Three-index inequalities that P, Q and G leave violated

Example 1: SF at 2.55 Å (doublet), in 6-31G*

SF, with its nuclei 2.55 Å apart along z. We keep 13 electrons in 26 localized ROHF/6-31G* orbitals of the doublet, and freeze 12 core electrons. Filled in Hartree–Fock: 1 = s(S), 2 = px(S), 3 = σ(S–F), 4 = s(F), 5 = py(F), 6 = px(F). Half filled: 7 = py(S). Empty: 8 = σ*(S–F). Outer (empty, and beyond the valence shells): 9–17 = s, px, py, pz, dxy, dyz, dz², dxz, dx²−y² on S; 18–26 = s, px, py, pz, dxy, dyz, dz², dxz, dx²−y² on F.

H is the Hamiltonian in these orbitals, defined by its integrals rounded to doubles, and E₀ is its lowest doublet energy, in this finite basis and not the continuum. Energies are in millihartree, measured from the Hartree–Fock energy, rounded to −496.71505 hartree. Hartree–Fock means the solution that our iterations reach, which need not be the lowest. Bounds are proved, rounding errors included, and other numbers are only computed. The bounds are rounded outwards, and the windows between them come from the printed numbers. A solve can stop short of its optimum, usually by under 0.1 millihartree, so two solves of the same program can differ slightly.

A lower bound L comes from a semidefinite program that writes H − L as a sum of squares, plus terms that vanish at this electron number and spin. The P, Q and G conditions supply the squares O†O in which O is a sum of terms a_p a_q (P), of terms a†_p a†_q (Q), or of terms a†_p a_q and a constant (G). The T2′ condition supplies (C + u)†(C + u) + (C + v)(C + v)†, whose three-body parts cancel. Here C is a sum of cubic terms a†_p a_q a_r, and u and v are sums of single annihilators. The T1 condition supplies C†C + CC† with C a sum of terms a_p a_q a_r. We take the state with S_z = S, and call cubic terms doublet or quartet as they change S_z by ½ or 3/2. The quartet part of T2′ has no u or v, so it is plain T2. The dual program minimizes the energy over one- and two-electron density matrices that give the vanishing terms a zero mean and no allowed square a negative one. No real state need have these relaxed density matrices. A square's mean is a quadratic form in its coefficients, so each condition says that this form's matrix has no negative eigenvalue. To write it, we normal-order the terms with respect to Hartree–Fock, and count distinct products of spin-orbital operators as orthonormal.

An upper bound comes from a trial state, for which we try two or more choices of orbitals and starting point, suggested by a rough solve with the whole T2′ doublet, and keep the most promising. Apart from the bound, we compute the state's second-order perturbation correction, from a random sample of its terms if there are too many to sum.

A selected-CI trial state of about 500,000 determinants in atom-centred orbitals gives E₀ ≤ −367.0, and second-order perturbation theory would lower its energy by 0.97. P, Q and G give E₀ ≥ −472.3, so the window between the bounds is 105.3 wide.

We show by hand that no state has the relaxed density matrices of P, Q and G. Any C that is cubic in creators and annihilators has {C†, C} = C†C + CC† ≥ 0, and this anticommutator is at most a two-electron operator. To find short C that violate it, we take the terms that weigh most in the lowest eigenvectors of the T1 and T2 matrices, up to 900 for each spin and symmetry, and run a beam search over sums of up to four of them. Here are a few, picked for both violation and variety, with their coefficients rounded to integers. Spin orbitals are written as an orbital's number and a spin, n is a†a, and means are in thousandths. Everything is real, so ⟨{B†, A}⟩ = ⟨{A†, B}⟩.

Inequality 1 is of type T1, on 2 = px(S), 6 = px(F) and 19 = outer px(F).
Let C = a19↓ a6↓ a2↓.
{C†, C} = 1 − n2↓ − n6↓ − n19↓ + n2↓ n6↓ + n2↓ n19↓ + n6↓ n19↓
operator | trial state | relaxed
n2↓ | 979.0 | 484.4
n6↓ | 989.0 | 936.2
n19↓ | 7.0 | 8.8
n2↓ n6↓ | 968.3 | 421.6
n2↓ n19↓ | 6.8 | 1.0
n6↓ n19↓ | 0.5 | 0.4
At the relaxed density matrices:
⟨{C†, C}⟩ = 1000 − 484.4 − 936.2 − 8.8 + 421.6 + 1.0 + 0.4 = −6.4
That is negative, where the trial state gives 0.6. Imposing T1 on this triple of orbitals, with every choice of spins, raises the lower bound by 0.03.

Inequality 2 is of type T1, on 5 = py(F), 7 = py(S) and 20 = outer py(F).
Let C = a20↓ a7↓ a5↓.
{C†, C} = 1 − n5↓ − n7↓ − n20↓ + n5↓ n7↓ + n5↓ n20↓ + n7↓ n20↓
operator | trial state | relaxed
n5↓ | 984.9 | 941.4
n7↓ | 65.4 | 475.2
n20↓ | 6.9 | 8.9
n5↓ n7↓ | 60.5 | 417.7
n5↓ n20↓ | 0.5 | 0.4
n7↓ n20↓ | 0.4 | 1.0
At the relaxed density matrices:
⟨{C†, C}⟩ = 1000 − 941.4 − 475.2 − 8.9 + 417.7 + 0.4 + 1.0 = −6.4
That is negative, where the trial state gives 4.2. Imposing T1 on this triple of orbitals, with every choice of spins, raises the lower bound by 0.03.

Inequality 3 is of type T1, on 2 = px(S), 6 = px(F) and 19 = outer px(F).
Let C = a6↓ a2↓ a19↑.
{C†, C} = 1 − n19↑ − n2↓ − n6↓ + n2↓ n19↑ + n6↓ n19↑ + n2↓ n6↓
operator | trial state | relaxed
n19↑ | 7.0 | 8.4
n2↓ | 979.0 | 484.4
n6↓ | 989.0 | 936.2
n2↓ n19↑ | 6.9 | 1.9
n6↓ n19↑ | 4.4 | 3.9
n2↓ n6↓ | 968.3 | 421.6
At the relaxed density matrices:
⟨{C†, C}⟩ = 1000 − 8.4 − 484.4 − 936.2 + 1.9 + 3.9 + 421.6 = −1.6
That is negative, where the trial state gives 4.6. Imposing T1 on this triple of orbitals, with every choice of spins, raises the lower bound by 0.03.

Inequality 4 is of type T2, on 3 = σ(S–F), 7 = py(S) and 8 = σ*(S–F).
Let A = a†7↑ a8↓ a3↓ and B = a†8↑ a7↓ a3↓.
{A†, A} = n7↑ − n3↓ n7↑ − n7↑ n8↓ + n3↓ n8↓
{B†, B} = n8↑ − n3↓ n8↑ − n7↓ n8↑ + n3↓ n7↓
{A†, B} = −a†8↑ a†8↓ a7↓ a7↑
operator | trial state | relaxed
n7↑ | 932.48 | 895.42
n3↓ n7↑ | 759.43 | 767.39
n7↑ n8↓ | 174.57 | 234.17
n3↓ n8↓ | 15.88 | 112.00
a†8↑ a†8↓ a7↓ a7↑ | −1.40 | −58.75
n8↑ | 303.99 | 511.59
n3↓ n8↑ | 92.09 | 362.22
n7↓ n8↑ | 55.92 | 248.28
n3↓ n7↓ | 10.75 | 400.59
At the relaxed density matrices:
⟨{A†, A}⟩ = 895.42 − 767.39 − 234.17 + 112.00 = 5.86
⟨{B†, B}⟩ = 511.59 − 362.22 − 248.28 + 400.59 = 301.68
⟨{A†, B}⟩ = 58.75
Take C = 5A − B. Then ⟨{C†, C}⟩ = 25·5.86 + 301.68 − 10·58.75 = −139.32.
That is negative, where the trial state gives 511.73. Imposing T2′ on these triples of orbitals, with every choice of spins and any u and v, raises the lower bound by less than 0.01.

Inequality 5 is of type T2, on 2 = px(S), 4 = s(F), 6 = px(F), 18 = outer s(F) and 19 = outer px(F).
Let A = a†4↓ a6↓ a2↓ and B = a†18↓ a19↓ a2↓.
{A†, A} = n4↓ − n2↓ n4↓ + n2↓ n6↓ − n4↓ n6↓
{B†, B} = n18↓ − n2↓ n18↓ + n2↓ n19↓ − n18↓ n19↓
{A†, B} = a†6↓ a†18↓ a19↓ a4↓
operator | trial state | relaxed
n4↓ | 990.9 | 989.8
n2↓ n4↓ | 970.1 | 481.3
n2↓ n6↓ | 968.3 | 421.6
n4↓ n6↓ | 980.3 | 929.6
a†6↓ a†18↓ a19↓ a4↓ | −4.1 | −5.3
n18↓ | 4.1 | 6.5
n2↓ n18↓ | 4.1 | 2.8
n2↓ n19↓ | 6.8 | 1.0
n18↓ n19↓ | 0.2 | 0.9
At the relaxed density matrices:
⟨{A†, A}⟩ = 989.8 − 481.3 + 421.6 − 929.6 = 0.5
⟨{B†, B}⟩ = 6.5 − 2.8 + 1.0 − 0.9 = 3.8
⟨{A†, B}⟩ = −5.3
Take C = A + B. Then ⟨{C†, C}⟩ = 0.5 + 3.8 − 2·5.3 = −6.3.
That is negative, where the trial state gives 7.2. Imposing T2′ on these triples of orbitals, with every choice of spins and any u and v, raises the lower bound by 0.03.

Inequality 6 is of type T2, on 2 = px(S), 3 = σ(S–F), 6 = px(F) and 8 = σ*(S–F).
Let A = a†2↑ a8↓ a3↓, B = a†8↑ a3↓ a2↓ and D = a†8↑ a6↓ a3↓.
{A†, A} = n2↑ − n2↑ n3↓ − n2↑ n8↓ + n3↓ n8↓
{B†, B} = n8↑ − n2↓ n8↑ − n3↓ n8↑ + n2↓ n3↓
{D†, D} = n8↑ − n3↓ n8↑ − n6↓ n8↑ + n3↓ n6↓
{A†, B} = a†8↑ a†8↓ a2↓ a2↑
{A†, D} = −a†8↑ a†8↓ a6↓ a2↑
{B†, D} = n8↑ a†2↓ a6↓ − n3↓ a†2↓ a6↓
operator | trial state | relaxed
n2↑ | 980.10 | 898.80
n2↑ n3↓ | 756.97 | 770.49
n2↑ n8↓ | 172.86 | 234.87
n3↓ n8↓ | 15.88 | 112.00
a†8↑ a†8↓ a2↓ a2↑ | −30.34 | −55.75
a†8↑ a†8↓ a6↓ a2↑ | 12.00 | 28.48
n8↑ | 303.99 | 511.59
n2↓ n8↑ | 295.27 | 250.65
n3↓ n8↑ | 92.09 | 362.22
n2↓ n3↓ | 755.84 | 409.32
n8↑ a†2↓ a6↓ | 1.23 | 9.06
n3↓ a†2↓ a6↓ | 1.23 | 67.84
n6↓ n8↑ | 299.66 | 470.41
n3↓ n6↓ | 764.10 | 783.89
At the relaxed density matrices:
⟨{A†, A}⟩ = 898.80 − 770.49 − 234.87 + 112.00 = 5.44
⟨{B†, B}⟩ = 511.59 − 250.65 − 362.22 + 409.32 = 308.04
⟨{D†, D}⟩ = 511.59 − 362.22 − 470.41 + 783.89 = 462.85
⟨{A†, B}⟩ = −55.75
⟨{A†, D}⟩ = −28.48
⟨{B†, D}⟩ = 9.06 − 67.84 = −58.78
Take C = 10A + 2B + D. Then ⟨{C†, C}⟩ = 100·5.44 + 4·308.04 + 462.85 − 40·55.75 − 20·28.48 − 4·58.78 = −795.71.
That is negative, where the trial state gives 8527.62. Imposing T2′ on these triples of orbitals, with every choice of spins and any u and v, raises the lower bound by less than 0.01.

Inequality 7 is of type T1, on 5 = py(F), 7 = py(S), 11 = outer py(S) and 20 = outer py(F).
Let A = a7↓ a5↓ a20↑, B = a20↓ a5↓ a7↑, D = a20↓ a7↓ a5↑ and F = a11↓ a5↓ a20↑.
{A†, A} = 1 − n20↑ − n5↓ − n7↓ + n5↓ n20↑ + n7↓ n20↑ + n5↓ n7↓
{B†, B} = 1 − n7↑ − n5↓ − n20↓ + n5↓ n7↑ + n7↑ n20↓ + n5↓ n20↓
{D†, D} = 1 − n5↑ − n7↓ − n20↓ + n5↑ n7↓ + n5↑ n20↓ + n7↓ n20↓
{F†, F} = 1 − n20↑ − n5↓ − n11↓ + n5↓ n20↑ + n11↓ n20↑ + n5↓ n11↓
{A†, B} = a†20↑ a†7↓ a20↓ a7↑
{A†, D} = −a†20↑ a†5↓ a20↓ a5↑
{A†, F} = −a†7↓ a11↓ + n20↑ a†7↓ a11↓ + n5↓ a†7↓ a11↓
{B†, D} = a†7↑ a†5↓ a7↓ a5↑
{B†, F} = a†7↑ a†20↓ a11↓ a20↑
{D†, F} = 0
operator | trial state | relaxed
n20↑ | 7.01 | 8.46
n5↓ | 984.92 | 941.36
n7↓ | 65.43 | 475.17
n5↓ n20↑ | 4.37 | 3.89
n7↓ n20↑ | 0.47 | 1.98
n5↓ n7↓ | 60.52 | 417.74
a†20↑ a†7↓ a20↓ a7↑ | 0.02 | 1.20
a†20↑ a†5↓ a20↓ a5↑ | 3.84 | 3.62
a†7↓ a11↓ | −0.30 | 19.80
n20↑ a†7↓ a11↓ | 0.02 | −0.03
n5↓ a†7↓ a11↓ | −0.94 | 16.30
n7↑ | 932.48 | 895.42
n20↓ | 6.94 | 8.87
n5↓ n7↑ | 918.23 | 858.87
n7↑ n20↓ | 6.49 | 5.86
n5↓ n20↓ | 0.50 | 0.38
a†7↑ a†5↓ a7↓ a5↑ | −0.02 | 35.08
a†7↑ a†20↓ a11↓ a20↑ | 0.00 | −0.25
n5↑ | 989.22 | 893.72
n5↑ n7↓ | 64.64 | 427.44
n5↑ n20↓ | 4.31 | 4.13
n7↓ n20↓ | 0.41 | 0.98
n11↓ | 1.13 | 5.51
n11↓ n20↑ | 0.02 | 0.20
n5↓ n11↓ | 0.96 | 2.79
At the relaxed density matrices:
⟨{A†, A}⟩ = 1000 − 8.46 − 941.36 − 475.17 + 3.89 + 1.98 + 417.74 = −1.38
⟨{B†, B}⟩ = 1000 − 895.42 − 941.36 − 8.87 + 858.87 + 5.86 + 0.38 = 19.46
⟨{D†, D}⟩ = 1000 − 893.72 − 475.17 − 8.87 + 427.44 + 4.13 + 0.98 = 54.79
⟨{F†, F}⟩ = 1000 − 8.46 − 941.36 − 5.51 + 3.89 + 0.20 + 2.79 = 51.55
⟨{A†, B}⟩ = 1.20
⟨{A†, D}⟩ = −3.62
⟨{A†, F}⟩ = −19.80 − 0.03 + 16.30 = −3.53
⟨{B†, D}⟩ = 35.08
⟨{B†, F}⟩ = −0.25
Take C = 10A − 9B + 6D + F. Then ⟨{C†, C}⟩ = −100·1.38 + 81·19.46 + 36·54.79 + 51.55 − 180·1.20 − 120·3.62 − 20·3.53 − 108·35.08 + 18·0.25 = −1042.89.
That is negative, where the trial state gives 688.65. Imposing T1 on these triples of orbitals, with every choice of spins, raises the lower bound by 0.03.

Now we try longer operators. For each condition below we find the lowest eigenvector of its whole matrix at the relaxed density matrices of P, Q and G. We rank its cubic terms by their squared coefficient times their diagonal element's height above that eigenvalue. We take the highest, with every choice of spins on the same orbitals, and impose the condition on those alone, with any u and v for T2′. The eigenvalues are those of that smaller matrix, in thousandths. A negative eigenvalue is a violation, and any above −0.05 is shown as 0.

T1 quartet:
cubic terms | lowest eigenvalue | fifth | E₀ ≥ | gain
20 | −7.1 | −0.8 | −472.2 | 0.1
60 | −7.4 | −1.2 | −472.2 | 0.1
200 | −7.6 | −2.5 | −472.2 | 0.1
600 | −7.6 | −4.4 | −472.1 | 0.2
5200 (all) | −7.6 | −7.2 | −471.2 | 1.1

T2 quartet:
cubic terms | lowest eigenvalue | fifth | E₀ ≥ | gain
20 | −17.6 | 0 | −472.2 | 0.1
60 | −21.2 | 0 | −472.0 | 0.3
200 | −22.9 | −2.3 | −471.6 | 0.7
600 | −23.6 | −5.0 | −470.3 | 2.0
2000 | −23.7 | −7.1 | −464.5 | 7.8
16900 (all) | −23.7 | −13.9 | −452.1 | 20.2

T2′ doublet:
cubic terms | lowest eigenvalue | fifth | E₀ ≥ | gain
34 | −9.9 | 0 | −472.2 | 0.1
98 | −33.1 | −4.0 | −471.4 | 0.9
372 | −47.5 | −13.3 | −469.9 | 2.4
1036 | −54.2 | −25.7 | −462.1 | 10.2
3250 | −57.3 | −31.5 | −443.0 | 29.3
8304 | −58.0 | −34.5 | −410.7 | 61.6
52052 (all) | −58.0 | −34.7 | −378.4 | 93.9

Example 2: CrS₂ with its Cr–S3 bond stretched to 2.80 Å (triplet), in the valence orbitals of 6-31G

The definitions and methods carry over from above, with every symbol now referring to this example.

CrS₂, linear at the metal, with its Cr–S3 bond stretched from 2.05 to 2.80 Å. Its nuclei are fixed at these points, in Å:
Cr 0 0 0.214
S2 0 0 2.264
S3 0 0 −2.586
We keep 18 electrons in 14 localized ROHF/6-31G valence orbitals of the triplet, freeze 38 core electrons and leave out everything beyond the span of the intrinsic atomic orbitals (built on a minimal ANO-RCC basis, with no 4p shell on Cr). Filled in Hartree–Fock: 1 = dyz(Cr), 2 = σ(Cr–S2), 3 = sp(S2), 4 = p(S2), 5 = p(S2) + p(S3), 6 = s(S3), 7 = pz(S3), 8 = p(S3). Half filled: 9 = d(Cr), 10 = dδ(Cr). Empty: 11 = sd(Cr), 12 = dxz(Cr), 13 = σ*(Cr–S2), 14 = p(S2) − p(S3).

H is the Hamiltonian in these orbitals, defined by its integrals rounded to doubles, and E₀ is its lowest triplet energy, in this finite basis and not the continuum. Energies are in millihartree, measured from the Hartree–Fock energy, rounded to −1837.98426 hartree.

A selected-CI trial state of about 320,000 determinants in natural orbitals gives E₀ ≤ −233.8, and second-order perturbation theory would lower its energy by less than 0.01. P, Q and G give E₀ ≥ −290.9, so the window between the bounds is 57.1 wide.

Inequality 1 is of type T1, on 9 = d(Cr) and 12 = dxz(Cr).
Let C = a12↑ a9↑ a9↓.
{C†, C} = 1 − n9↑ − n12↑ − n9↓ + n9↑ n12↑ + n9↑ n9↓ + n9↓ n12↑
operator | trial state | relaxed
n9↑ | 894.1 | 843.7
n12↑ | 199.9 | 365.8
n9↓ | 105.7 | 100.2
n9↑ n12↑ | 175.5 | 261.5
n9↑ n9↓ | 5.6 | 2.8
n9↓ n12↑ | 21.9 | 32.5
At the relaxed density matrices:
⟨{C†, C}⟩ = 1000 − 843.7 − 365.8 − 100.2 + 261.5 + 2.8 + 32.5 = −12.9
That is negative, where the trial state gives 3.3. Imposing T1 on this triple of orbitals, with every choice of spins, raises the lower bound by 0.02.

Inequality 2 is of type T2, on 1 = dyz(Cr), 4 = p(S2), 10 = dδ(Cr), 11 = sd(Cr) and 12 = dxz(Cr).
Let A = a†11↑ a12↓ a4↓ and B = a†1↑ a10↓ a4↓.
{A†, A} = n11↑ − n4↓ n11↑ − n11↑ n12↓ + n4↓ n12↓
{B†, B} = n1↑ − n1↑ n4↓ − n1↑ n10↓ + n4↓ n10↓
{A†, B} = −a†1↑ a†12↓ a10↓ a11↑
operator | trial state | relaxed
n11↑ | 855.58 | 812.06
n4↓ n11↑ | 802.46 | 767.43
n11↑ n12↓ | 44.60 | 79.53
n4↓ n12↓ | 8.96 | 24.09
a†1↑ a†12↓ a10↓ a11↑ | −0.70 | −7.80
n1↑ | 636.07 | 682.63
n1↑ n4↓ | 613.94 | 641.33
n1↑ n10↓ | 62.05 | 67.55
n4↓ n10↓ | 83.60 | 75.52
At the relaxed density matrices:
⟨{A†, A}⟩ = 812.06 − 767.43 − 79.53 + 24.09 = −10.81
⟨{B†, B}⟩ = 682.63 − 641.33 − 67.55 + 75.52 = 49.27
⟨{A†, B}⟩ = 7.80
Take C = 4A − B. Then ⟨{C†, C}⟩ = −16·10.81 + 49.27 − 8·7.80 = −186.09.
That is negative, where the trial state gives 317.76. Imposing T2′ on these triples of orbitals, with every choice of spins and any u and v, raises the lower bound by 0.01.

Inequality 3 is of type T1, on 1 = dyz(Cr), 11 = sd(Cr) and 13 = σ*(Cr–S2).
Let A = a11↑ a1↑ a11↓ and B = a13↑ a1↑ a11↓.
{A†, A} = 1 − n1↑ − n11↑ − n11↓ + n1↑ n11↑ + n1↑ n11↓ + n11↑ n11↓
{B†, B} = 1 − n1↑ − n13↑ − n11↓ + n1↑ n13↑ + n1↑ n11↓ + n11↓ n13↑
{A†, B} = −a†11↑ a13↑ + n1↑ a†11↑ a13↑ + n11↓ a†11↑ a13↑
operator | trial state | relaxed
n1↑ | 636.07 | 682.63
n11↑ | 855.58 | 812.06
n11↓ | 100.62 | 96.46
n1↑ n11↑ | 553.89 | 531.22
n1↑ n11↓ | 59.21 | 48.19
n11↑ n11↓ | 7.12 | 6.30
a†11↑ a13↑ | −175.76 | −116.98
n1↑ a†11↑ a13↑ | −98.99 | −65.13
n11↓ a†11↑ a13↑ | −0.36 | 5.35
n13↑ | 91.40 | 80.32
n1↑ n13↑ | 48.24 | 42.05
n11↓ n13↑ | 6.16 | 18.23
At the relaxed density matrices:
⟨{A†, A}⟩ = 1000 − 682.63 − 812.06 − 96.46 + 531.22 + 48.19 + 6.30 = −5.44
⟨{B†, B}⟩ = 1000 − 682.63 − 80.32 − 96.46 + 42.05 + 48.19 + 18.23 = 249.06
⟨{A†, B}⟩ = 116.98 − 65.13 + 5.35 = 57.20
Take C = 4A − B. Then ⟨{C†, C}⟩ = −16·5.44 + 249.06 − 8·57.20 = −295.58.
That is negative, where the trial state gives 121.44. Imposing T1 on these triples of orbitals, with every choice of spins, raises the lower bound by 0.05.

Inequality 4 is of type T2, on 1 = dyz(Cr), 10 = dδ(Cr), 11 = sd(Cr) and 12 = dxz(Cr).
Let A = a†12↓ a11↓ a11↑ and B = a†10↓ a11↓ a1↑.
{A†, A} = n12↓ + n11↑ n11↓ − n11↑ n12↓ − n11↓ n12↓
{B†, B} = n10↓ − n1↑ n10↓ + n1↑ n11↓ − n10↓ n11↓
{A†, B} = −a†11↑ a†10↓ a12↓ a1↑
operator | trial state | relaxed
n12↓ | 54.02 | 91.97
n11↑ n11↓ | 7.12 | 6.30
n11↑ n12↓ | 44.60 | 79.53
n11↓ n12↓ | 6.18 | 23.56
a†11↑ a†10↓ a12↓ a1↑ | −0.70 | −7.80
n10↓ | 103.62 | 101.60
n1↑ n10↓ | 62.05 | 67.55
n1↑ n11↓ | 59.21 | 48.19
n10↓ n11↓ | 7.43 | 17.02
At the relaxed density matrices:
⟨{A†, A}⟩ = 91.97 + 6.30 − 79.53 − 23.56 = −4.82
⟨{B†, B}⟩ = 101.60 − 67.55 + 48.19 − 17.02 = 65.22
⟨{A†, B}⟩ = 7.80
Take C = 5A − B. Then ⟨{C†, C}⟩ = −25·4.82 + 65.22 − 10·7.80 = −133.28.
That is negative, where the trial state gives 345.35. Imposing T2′ on these triples of orbitals, with every choice of spins and any u and v, raises the lower bound by less than 0.01.

Inequality 5 is of type T1, on 4 = p(S2), 8 = p(S3) and 12 = dxz(Cr).
Let A = a12↓ a4↓ a12↑ and B = a12↓ a4↓ a8↑.
{A†, A} = 1 − n12↑ − n4↓ − n12↓ + n4↓ n12↑ + n12↑ n12↓ + n4↓ n12↓
{B†, B} = 1 − n8↑ − n4↓ − n12↓ + n4↓ n8↑ + n8↑ n12↓ + n4↓ n12↓
{A†, B} = −a†12↑ a8↑ + n4↓ a†12↑ a8↑ + n12↓ a†12↑ a8↑
operator | trial state | relaxed
n12↑ | 199.9 | 365.8
n4↓ | 925.8 | 926.4
n12↓ | 54.0 | 92.0
n4↓ n12↑ | 162.9 | 327.5
n12↑ n12↓ | 9.9 | 20.4
n4↓ n12↓ | 9.0 | 24.1
a†12↑ a8↑ | −24.2 | −122.6
n4↓ a†12↑ a8↑ | −19.6 | −120.0
n12↓ a†12↑ a8↑ | −0.3 | 6.5
n8↑ | 254.0 | 504.9
n4↓ n8↑ | 226.6 | 442.5
n8↑ n12↓ | 25.0 | 80.1
At the relaxed density matrices:
⟨{A†, A}⟩ = 1000 − 365.8 − 926.4 − 92.0 + 327.5 + 20.4 + 24.1 = −12.2
⟨{B†, B}⟩ = 1000 − 504.9 − 926.4 − 92.0 + 442.5 + 80.1 + 24.1 = 23.4
⟨{A†, B}⟩ = 122.6 − 120.0 + 6.5 = 9.1
Take C = 3A − B. Then ⟨{C†, C}⟩ = −9·12.2 + 23.4 − 6·9.1 = −141.0.
That is negative, where the trial state gives 19.9. Imposing T1 on these triples of orbitals, with every choice of spins, raises the lower bound by 0.10.

Inequality 6 is of type T1, on 7 = pz(S3), 9 = d(Cr), 11 = sd(Cr) and 13 = σ*(Cr–S2).
Let A = a13↑ a11↑ a7↑, B = a13↑ a9↑ a7↑ and D = a11↑ a9↑ a7↑.
{A†, A} = 1 − n7↑ − n11↑ − n13↑ + n7↑ n11↑ + n7↑ n13↑ + n11↑ n13↑
{B†, B} = 1 − n7↑ − n9↑ − n13↑ + n7↑ n9↑ + n7↑ n13↑ + n9↑ n13↑
{D†, D} = 1 − n7↑ − n9↑ − n11↑ + n7↑ n9↑ + n7↑ n11↑ + n9↑ n11↑
{A†, B} = −a†11↑ a9↑ + n7↑ a†11↑ a9↑ + n13↑ a†11↑ a9↑
{A†, D} = a†13↑ a9↑ − n7↑ a†13↑ a9↑ − n11↑ a†13↑ a9↑
{B†, D} = −a†13↑ a11↑ + n7↑ a†13↑ a11↑ + n9↑ a†13↑ a11↑
operator | trial state | relaxed
n7↑ | 968.08 | 963.48
n11↑ | 855.58 | 812.06
n13↑ | 91.40 | 80.32
n7↑ n11↑ | 825.74 | 786.32
n7↑ n13↑ | 61.18 | 46.27
n11↑ n13↑ | 41.18 | 33.16
a†11↑ a9↑ | 7.19 | 9.34
n7↑ a†11↑ a9↑ | 6.90 | 11.75
n13↑ a†11↑ a9↑ | 2.67 | −3.68
a†13↑ a9↑ | 33.25 | 66.69
n7↑ a†13↑ a9↑ | 33.29 | 66.68
n11↑ a†13↑ a9↑ | 30.19 | 58.19
n9↑ | 894.12 | 843.71
n7↑ n9↑ | 864.46 | 813.48
n9↑ n13↑ | 77.76 | 54.91
a†13↑ a11↑ | −175.76 | −116.98
n7↑ a†13↑ a11↑ | −175.86 | −118.77
n9↑ a†13↑ a11↑ | −158.09 | −109.64
n9↑ n11↑ | 761.54 | 716.89
At the relaxed density matrices:
⟨{A†, A}⟩ = 1000 − 963.48 − 812.06 − 80.32 + 786.32 + 46.27 + 33.16 = 9.89
⟨{B†, B}⟩ = 1000 − 963.48 − 843.71 − 80.32 + 813.48 + 46.27 + 54.91 = 27.15
⟨{D†, D}⟩ = 1000 − 963.48 − 843.71 − 812.06 + 813.48 + 786.32 + 716.89 = 697.44
⟨{A†, B}⟩ = −9.34 + 11.75 − 3.68 = −1.27
⟨{A†, D}⟩ = 66.69 − 66.68 − 58.19 = −58.18
⟨{B†, D}⟩ = 116.98 − 118.77 − 109.64 = −111.43
Take C = 5A + 4B + D. Then ⟨{C†, C}⟩ = 25·9.89 + 16·27.15 + 697.44 − 40·1.27 − 10·58.18 − 8·111.43 = −144.95.
That is negative, where the trial state gives 384.14. Imposing T1 on these triples of orbitals, with every choice of spins, raises the lower bound by less than 0.01.

Inequality 7 is of type T2, on 1 = dyz(Cr), 4 = p(S2), 5 = p(S2) + p(S3), 8 = p(S3), 12 = dxz(Cr) and 14 = p(S2) − p(S3).
Let A = a†12↓ a14↓ a1↓, B = a†12↓ a5↓ a1↓, D = a†4↓ a14↓ a5↓ and F = a†8↓ a5↓ a1↓.
{A†, A} = n12↓ − n1↓ n12↓ + n1↓ n14↓ − n12↓ n14↓
{B†, B} = n12↓ + n1↓ n5↓ − n1↓ n12↓ − n5↓ n12↓
{D†, D} = n4↓ − n4↓ n5↓ − n4↓ n14↓ + n5↓ n14↓
{F†, F} = n8↓ + n1↓ n5↓ − n1↓ n8↓ − n5↓ n8↓
{A†, B} = n1↓ a†14↓ a5↓ − n12↓ a†14↓ a5↓
{A†, D} = −a†1↓ a†4↓ a12↓ a5↓
{A†, F} = a†8↓ a†14↓ a12↓ a5↓
{B†, D} = −a†1↓ a†4↓ a14↓ a12↓
{B†, F} = a†8↓ a12↓ − n1↓ a†8↓ a12↓ − n5↓ a†8↓ a12↓
{D†, F} = −a†8↓ a†14↓ a4↓ a1↓
operator | trial state | relaxed
n12↓ | 54.0 | 92.0
n1↓ n12↓ | 11.1 | 39.7
n1↓ n14↓ | 77.0 | 41.8
n12↓ n14↓ | 42.1 | 49.6
n1↓ a†14↓ a5↓ | −109.7 | −83.3
n12↓ a†14↓ a5↓ | −2.6 | 5.3
a†1↓ a†4↓ a12↓ a5↓ | 37.7 | 43.5
a†8↓ a†14↓ a12↓ a5↓ | −0.2 | 22.1
n1↓ n5↓ | 242.6 | 217.3
n5↓ n12↓ | 52.7 | 76.5
a†1↓ a†4↓ a14↓ a12↓ | −46.5 | −46.0
a†8↓ a12↓ | −12.5 | −57.5
n1↓ a†8↓ a12↓ | −3.2 | −22.5
n5↓ a†8↓ a12↓ | −11.8 | −34.5
n4↓ | 925.8 | 926.4
n4↓ n5↓ | 847.0 | 815.8
n4↓ n14↓ | 682.6 | 633.0
n5↓ n14↓ | 661.2 | 607.3
a†8↓ a†14↓ a4↓ a1↓ | 4.0 | −1.0
n8↓ | 750.2 | 851.3
n1↓ n8↓ | 205.0 | 230.0
n5↓ n8↓ | 696.5 | 762.3
At the relaxed density matrices:
⟨{A†, A}⟩ = 92.0 − 39.7 + 41.8 − 49.6 = 44.5
⟨{B†, B}⟩ = 92.0 + 217.3 − 39.7 − 76.5 = 193.1
⟨{D†, D}⟩ = 926.4 − 815.8 − 633.0 + 607.3 = 84.9
⟨{F†, F}⟩ = 851.3 + 217.3 − 230.0 − 762.3 = 76.3
⟨{A†, B}⟩ = −83.3 − 5.3 = −88.6
⟨{A†, D}⟩ = −43.5
⟨{A†, F}⟩ = 22.1
⟨{B†, D}⟩ = 46.0
⟨{B†, F}⟩ = −57.5 + 22.5 + 34.5 = −0.5
⟨{D†, F}⟩ = 1.0
Take C = 3A + B + D − F. Then ⟨{C†, C}⟩ = 9·44.5 + 193.1 + 84.9 + 76.3 − 6·88.6 − 6·43.5 − 6·22.1 + 2·46.0 + 2·0.5 − 2·1.0 = −79.4.
That is negative, where the trial state gives 310.1. Imposing T2′ on these triples of orbitals, with every choice of spins and any u and v, raises the lower bound by 0.03.

Now we try longer operators.

T2′ doublet:
cubic terms | lowest eigenvalue | fifth | E₀ ≥ | gain
60 | −3.9 | 0 | −290.9 | 0.0
152 | −78.8 | −15.6 | −289.8 | 1.1
392 | −121.6 | −45.8 | −285.2 | 5.7
974 | −140.3 | −74.9 | −276.6 | 14.3
2214 | −142.4 | −84.9 | −272.4 | 18.5
8036 (all) | −142.4 | −102.5 | −256.6 | 34.3